Onsager's bound for 48 line charges in a round harmonic trap

48 classical line charges (or point vortices) move in a plane: 40 of kind A (charge q = 1, stiffness s = 1) and 8 of kind B (charge q = 1, stiffness s = 4). A pair at distance r has the energy −qq′ ln r, and the trap gives each particle qsρ²/2, where ρ is its distance from the centre. Enclose the lowest energy E₀.

Bounds are rounded outwards (lower ones down, upper ones up). Percentage gaps come from the printed bounds.

Onsager's idea is to smear each charge over a disc of radius a. By Newton's theorem that can only lower the repulsions, and it adds the self-energy q²(1/8 − ½ ln a). The result is a charged fluid, whose energy is convex in its density, so it can't lie below the fluid's equilibrium.

The fluid. A layer that encloses the charge y balances at ρ² = y/s, and adds (y/2)(1 − ln(y/s)) per unit charge, whose integral is y²(3/8 − ¼ ln(y/s)). Stiffer kinds lie inside, with empty gaps between them.
kind | y | ρ | energy
B | 0 to 8 | 0 to 1.414 | 12.910
A | 8 to 48 | 2.828 to 6.928 | −1356.541
The total is −1343.631.

Smearing also raises a particle's trap energy by (1/4)qsa². The two costs are least at a² = q/s, when the disc has the fluid's density, and then total q²(3/8 − ½ ln a). The table uses the unrounded a.
kind | a | cost each | cost in all
A | 1 | 0.375 | 15.000
B | 0.5 | 0.72157 | 5.773
Subtracting 20.773 gives E₀ ≥ −1364.404.

The best of 300 numerical descents gives −1364.404 ≤ E₀ ≤ −1363.854. Its particles lie at these ρ:
kind | fluid | crystal | 2a | median distance to the nearest particle of any kind
A | 2.83–6.93 | 9 at 3.59–3.63, 9 at 4.44–4.56, 22 at 5.77–6.22 | 2.00 | 1.65
B | 0.00–1.41 | 1 at 0.0004, 7 at 1.00 | 1.00 | 0.87

Overlapping discs account for 15.5% of the gap (uncertified, from unrounded values): 58 AA pairs within 2.00, the closest at 1.63 (14.3%) and 11 BB pairs within 1.00, the closest at 0.87 (1.2%). The rest is the smeared crystal's energy above the fluid's. Relative to Σq² = 48, the gap is 1.1%. Other shapes, each at its best size, do no better:
smearing | lower bound | gap
hollow rings | −1366.73 | 6.0%
Gaussian clouds | −1365.34 | 3.1%
discs of one radius, 0.816 | −1366.50 | 5.5%